A one-dimensional mixture of three Bose gases and one Fermi gas with contact repulsion

Spinless particles fill an infinite line, with ħ = 1, total density 1 and pair potentials λc δ(x − x′). We bound the ground-state energy per particle, E, at λ = 0.02, 0.2, 0.5 and 2.

Species | Density | Mass | c with A | c with B | c with C | c with D
A (boson) | 0.2 | 1 | 5 | 1 | 0 | 0
B (boson) | 0.2 | 1.25 | 1 | 5 | 2 | 7
C (boson) | 0.1 | 1 | 0 | 2 | 8 | 1
D (fermion) | 0.5 | 1 | 0 | 7 | 1 | –

Bounds on E and e(γ) are rounded outwards (lower ones down, upper ones up). Gaps come from the printed numbers.

A Lieb–Liniger gas of density n, inverse mass μ and coupling g has the energy density μn³e(γ)/2, with γ = g/(μn). Here e rises from γ at weak coupling to π²/3, and is enclosed from its integral equation, at the unrounded γ. The lowest state of any symmetry is bosonic, so this is a lower bound for any set of species that share μ and g. Split H into such pieces, where the μ's of those that hold a species add to at most its 1/mass, and the g's of those that hold a pair to at most its λc. The pieces' energies add to a lower bound. Like fermions never meet, so their coupling counts as ∞.

λ | Piece | n | μ | g | γ | e(γ) ≥ | Energy
0.02 | BCD | 0.8 | 0.0058 | 0.02 | 4.31 | 1.6460 | 0.00244
0.02 | AB | 0.4 | 0.36 | 0.02 | 0.139 | 0.11816 | 0.00136
0.02 | BC | 0.3 | 0.39 | 0.02 | 0.171 | 0.14283 | 0.00075
0.02 | BD | 0.7 | 0.0088 | 0.04 | 6.49 | 1.9824 | 0.00299
0.02 | A | 0.2 | 0.64 | 0.08 | 0.625 | 0.44027 | 0.00113
0.02 | C | 0.1 | 0.6042 | 0.12 | 1.99 | 1.0454 | 0.00032
0.02 | D | 0.5 | 0.9854 | ∞ | ∞ | 3.2898 | 0.20261
So E ≥ 0.2116. Unused coupling: BD 0.08.
0.2 | BCD | 0.8 | 0.058 | 0.2 | 4.31 | 1.646 | 0.0244
0.2 | AB | 0.4 | 0.46 | 0.2 | 1.09 | 0.6809 | 0.0100
0.2 | BD | 0.7 | 0.13 | 0.6 | 6.59 | 1.994 | 0.0445
0.2 | A | 0.2 | 0.54 | 0.8 | 7.41 | 2.086 | 0.0045
0.2 | C | 0.1 | 0.942 | 1.4 | 14.9 | 2.566 | 0.0012
0.2 | D | 0.5 | 0.812 | ∞ | ∞ | 3.289 | 0.1669
So E ≥ 0.251. Unused coupling: BC 0.2, BD 0.6.
0.5 | BCD | 0.8 | 0.15 | 0.5 | 4.17 | 1.618 | 0.0621
0.5 | AB | 0.4 | 0.26 | 0.18 | 1.73 | 0.9528 | 0.0079
0.5 | BD | 0.7 | 0.39 | 1.82 | 6.67 | 2.003 | 0.1340
0.5 | A | 0.2 | 0.74 | 2.32 | 15.7 | 2.597 | 0.0077
0.5 | C | 0.1 | 0.85 | 3.5 | 41.2 | 2.992 | 0.0013
0.5 | D | 0.5 | 0.46 | ∞ | ∞ | 3.289 | 0.0946
So E ≥ 0.307. Unused coupling: AB 0.32, BC 0.5, BD 1.18.
2 | BCD | 0.8 | 0.27 | 2 | 9.26 | 2.255 | 0.1559
2 | BD | 0.7 | 0.527 | 8 | 21.7 | 2.762 | 0.2496
2 | A | 0.2 | 1 | 10 | 50.0 | 3.042 | 0.0122
2 | C | 0.1 | 0.73 | 14 | 192 | 3.222 | 0.0012
2 | D | 0.5 | 0.203 | ∞ | ∞ | 3.289 | 0.0417
So E ≥ 0.460. Unused coupling: AB 2, BC 2, BD 4.

From above, a group of species shares one Lieb–Liniger wavefunction, with μ averaged over its particles and g over its pairs. Groups that overlap are independent, and add the mean field λc n n′ for each two of their species. Separate domains divide the line; n is then the density inside one, and its energy is weighted by its share.

λ | Group | Domain (share) | n | μ | g | γ | e(γ) ≤ | Energy
0.02 | A | 1 (1) | 0.2 | 1 | 0.1 | 0.500 | 0.3660 | 0.00146
0.02 | B | 1 (1) | 0.2 | 0.8 | 0.1 | 0.625 | 0.4404 | 0.00141
0.02 | C | 1 (1) | 0.1 | 1 | 0.16 | 1.60 | 0.9024 | 0.00045
0.02 | D | 1 (1) | 0.5 | 1 | ∞ | ∞ | 3.290 | 0.20563
Mean field adds 0.01660, so E ≤ 0.2256.
0.2 | A | 1 (1) | 0.2 | 1 | 1 | 5.00 | 1.769 | 0.0071
0.2 | B | 1 (1) | 0.2 | 0.8 | 1 | 6.25 | 1.952 | 0.0062
0.2 | C | 1 (1) | 0.1 | 1 | 1.6 | 16.0 | 2.609 | 0.0013
0.2 | D | 1 (1) | 0.5 | 1 | ∞ | ∞ | 3.290 | 0.2056
Mean field adds 0.1660, so E ≤ 0.387.
0.5 | A | 1 (0.81) | 20/81 | 1 | 2.5 | 10.1 | 2.320 | 0.0141
0.5 | C | 1 (0.81) | 10/81 | 1 | 4 | 32.4 | 2.920 | 0.0022
0.5 | D | 1 (0.81) | 50/81 | 1 | ∞ | ∞ | 3.290 | 0.3134
0.5 | B | 2 (0.19) | 20/19 | 0.8 | 2.5 | 2.97 | 1.344 | 0.1191
Mean field adds 0.0309, so E ≤ 0.480.
2 | A | 1 (0.77) | 20/77 | 1 | 10 | 38.5 | 2.974 | 0.0201
2 | C | 1 (0.77) | 10/77 | 1 | 16 | 123 | 3.186 | 0.0027
2 | D | 1 (0.77) | 50/77 | 1 | ∞ | ∞ | 3.290 | 0.3468
2 | B | 2 (0.23) | 20/23 | 0.8 | 10 | 14.4 | 2.548 | 0.1541
Mean field adds 0.1299, so E ≤ 0.654.

Method | λ = 0.02 | λ = 0.2 | λ = 0.5 | λ = 2
E ≥, pieces of one species (0.04 s per λ) | 0.2089 | 0.220 | 0.225 | 0.229
E ≥, pieces of up to two species (0.08 s) | 0.2110 | 0.246 | 0.295 | 0.436
E ≥, pieces of up to three species (0.1 s) | 0.2116 | 0.251 | 0.307 | 0.460
E ≥, pieces of up to four species (0.09 s) | 0.2116 | 0.251 | 0.307 | 0.460
E ≤, all independent | 0.2256 | 0.387 | 0.641 | 1.890
E ≤, one group | 1.5792 | 1.580 | 1.580 | 1.580
E ≤, all apart | 0.3704 | 0.735 | 0.989 | 1.347
E ≤, best grouping | 0.2256 | 0.387 | 0.480 | 0.654
best gap/upper bound | 6.2% | 35% | 36% | 30%